A lower bound from overlapping impurity models for a 14-site piece of the square lattice in the Hubbard model

The sites, with one orbital each, lie on a square grid:

 1   2   3   4
 5   6   7   8
         9  10  11  12
                13  14

The 18 nearest-neighbour bonds are 1–2–3–4, 5–6–7–8, 9–10–11–12, 13–14, 1–5, 2–6, 3–7, 4–8, 7–9, 8–10, 11–13 and 12–14. The Hamiltonian is H = −t Σ hᵢⱼ + U Σ nᵢ↑nᵢ↓, where hᵢⱼ = Σσ (c†ᵢσ cⱼσ + h.c.) hops along a bond. Here t = 1 and U = 2, so energies are in units of t.

We bound E₀, the lowest energy of this finite lattice model with seven electrons, by writing H as small impurity models plus free electrons.

Bounds are rounded outwards (lower ones down, upper ones up). Gaps and their percentages come from the printed numbers.

The one-electron levels are ±2.822, ±2.215, ±1.808, ±1.129, ±0.673, ±0.368 and 0 (twice), so seven free electrons leave an open shell, with one in the orbital at −1.129. The best determinant found gives −13.145 and a Lanczos vector of spin 1/2 over 364,364 determinants gives E₀ ≤ −13.507. The difference, 0.362, serves as the correlation energy.

Let P be the spin-summed density matrix of free electrons at a temperature τ. For τ = 0.1, the best of seven tried for single sites, the chemical potential is −1.13 and the occupations, each rounded from its full value, are over 1.99 (×3), 0.98, 0.02 and under 0.01 (×9). In P, site i is tied to just one other orbital, its bath fᵢ ∝ Σ Pᵢⱼcⱼ over j ≠ i. Since 2n↑n↓ = (n − 1)² + (n − 1), we take from H, for each site, the two-orbital piece (nᵢ − 1)² − vΣσ(c†ᵢσfᵢσ + h.c.) + a(nᵢ − 1) + b(Σσ f†ᵢσfᵢσ − 1), with fᵢ normalized. What remains has no interaction, and the lowest energies of all the parts add up to a lower bound, although the fᵢ overlap. A piece's lowest energy is taken over all electron numbers. Below, fᵢ is row i of 100P, rounded and without its smallest entries, for the first of the equivalent sites; v, a and b are tuned; and the slack is the piece's mean in the symmetry-averaged trial state less its bound.

sites | fᵢ ∝ | v | a | b | energy ≥ | slack
1 | 44c₅ + 43c₂ + 43c₆ − 18c₈ − 13c₄ − 13c₁₀ + 8c₃ − 7c₉ + 6c₁₄ + 5c₁₂ + 5c₁₃ + 4c₇ | 0.24 | 0.98 | −0.09 | −0.3980 | 0.033
2 | 47c₆ + 43c₁ + 40c₅ + 33c₃ + 19c₇ − 18c₁₀ − 9c₉ + 8c₄ + 8c₁₄ − 6c₈ − 5c₁₁ + 4c₁₂ + 4c₁₃ | 0.51 | 1.23 | 0.04 | −0.9005 | 0.030
3 | 43c₄ + 36c₇ + 33c₂ + 27c₈ + 20c₆ − 10c₁₁ + 8c₁ − 6c₁₀ + 3c₁₄ − 2c₁₂ − 2c₁₃ | 0.22 | 1.12 | 0.11 | −0.3372 | 0.061
4 | 43c₃ + 34c₈ + 30c₇ − 19c₅ − 13c₁ + 8c₂ + 6c₉ − 6c₁₁ + 5c₁₀ − 3c₁₂ − 3c₁₃ − 2c₆ | 0.15 | 1.17 | 0.07 | −0.2782 | 0.049
5 | 45c₆ + 44c₁ + 40c₂ − 19c₄ − 16c₈ + 7c₇ − 6c₁₀ + 3c₁₂ + 3c₁₃ + 2c₁₁ + 2c₁₄ | 0.27 | 1.19 | 0.14 | −0.4362 | 0.031
6 | 47c₂ + 45c₅ + 43c₁ + 25c₇ + 20c₃ + 8c₉ − 2c₄ | 0.33 | 1.26 | 0.17 | −0.5530 | 0.031
7 | 45c₈ + 36c₃ + 34c₉ + 31c₁₀ + 30c₄ + 25c₆ + 19c₂ − 11c₁₄ − 9c₁₂ − 9c₁₃ + 7c₅ + 4c₁ | 0.4 | 0.51 | −0.63 | −0.7024 | 0.055
8 | 45c₇ + 40c₁₀ + 35c₉ + 34c₄ + 27c₃ − 18c₁ − 16c₅ + 9c₁₁ − 8c₁₄ − 6c₂ − 4c₁₂ − 4c₁₃ | 0.4 | 1.4 | 0.21 | −0.7172 | 0.020
9 | 46c₁₀ + 35c₈ + 34c₇ + 15c₁₁ − 11c₁₄ − 9c₂ + 8c₆ − 7c₁ + 6c₄ − 4c₁₂ − 4c₁₃ | 0.13 | 1.16 | 0.06 | −0.2493 | 0.045
10 | 46c₉ + 40c₈ + 36c₁₁ + 31c₇ − 18c₂ − 13c₁ + 12c₁₂ + 12c₁₃ − 6c₃ − 6c₅ + 5c₄ + 4c₁₄ | 0.24 | 1.1 | 0.13 | −0.3555 | 0.063
11 | 48c₁₂ + 48c₁₃ + 44c₁₄ + 36c₁₀ + 15c₉ − 10c₃ + 9c₈ − 6c₄ − 5c₂ + 2c₅ | 0.54 | 0.98 | −0.11 | −0.9078 | 0.033
12, 13 | 48c₁₁ + 46c₁₃ + 46c₁₄ + 12c₁₀ − 9c₇ + 5c₁ + 4c₂ − 4c₈ − 4c₉ − 3c₄ + 3c₅ − 2c₃ | 0.44 | 1.48 | 0.23 | −0.8136 | 0.015
14 | 46c₁₂ + 46c₁₃ + 44c₁₁ − 11c₇ − 11c₉ + 8c₂ − 8c₈ + 6c₁ + 4c₁₀ + 3c₃ + 2c₅ | 0.31 | 1.23 | 0.17 | −0.5115 | 0.032

The 14 pieces add up to at least −7.974. H's one-body matrix less theirs has eigenvalues e = −2.673, −2.358, −2.051, −2.046 (twice), −2.040 (twice), −1.524, −1.313, −0.699, −0.363, 0.181, 0.523 and 1.429, and the remainder is Σ e(n − 1) over those orbitals, plus (U/2)(7 − 14) = −7. With 7 electrons Σ e(n − 1) is at least 0.810, so E₀ ≥ −7 + 0.81 − 7.974 = −14.164. The 14 pieces' slacks add up to 0.513, which is 78% of the 0.657 between this and the upper bound.

With P unrounded, τ sets how far the baths reach. A piece can also be a bond with its baths (orthogonalized to it and each other), any one-body terms and tuned shares of U. Each bound is found and verified in about 0.4 s for sites and 2.1 s for bonds, and gaps are shares of the correlation energy.

τ | neighbours' share of Σ Pᵢⱼ², i ≠ j | E₀ ≥ from 14 sites | gap | E₀ ≥ from 18 bonds | gap
0.1 | 66% | −14.134 | 173% | −13.887 | 105%
0.2 | 68% | −14.150 | 178% | −13.899 | 108%
0.3 | 71% | −14.167 | 182% | −13.903 | 109%
0.5 | 77% | −14.211 | 194% | −13.908 | 111%
0.7 | 83% | −14.243 | 203% | −13.913 | 112%
1 | 88% | −14.264 | 209% | −13.950 | 122%
2 | 96% | −14.261 | 208% | −14.003 | 137%

Without baths, the bounds and gaps are −14.819 (362%) for sites, −14.819 (362%) for bonds and −14.438 (257%) for triples. At best, −13.887 ≤ E₀ ≤ −13.507. At other U, the best of those temperatures give:

U | best determinant | E₀ ≤ | τ | E₀ ≥ from sites | gap | τ | E₀ ≥ from bonds | gap
0.5 | −14.3951 | −14.4210 | 0.1 | −14.5958 | 675% | 0.1 | −14.4873 | 256%
1 | −13.975 | −14.074 | 0.1 | −14.406 | 335% | 0.1 | −14.240 | 168%
4 | −11.554 | −12.734 | 2 | −13.836 | 93% | 0.7 | −13.401 | 57%
8 | −9.700 | −11.933 | 2 | −13.387 | 65% | 1 | −12.896 | 43%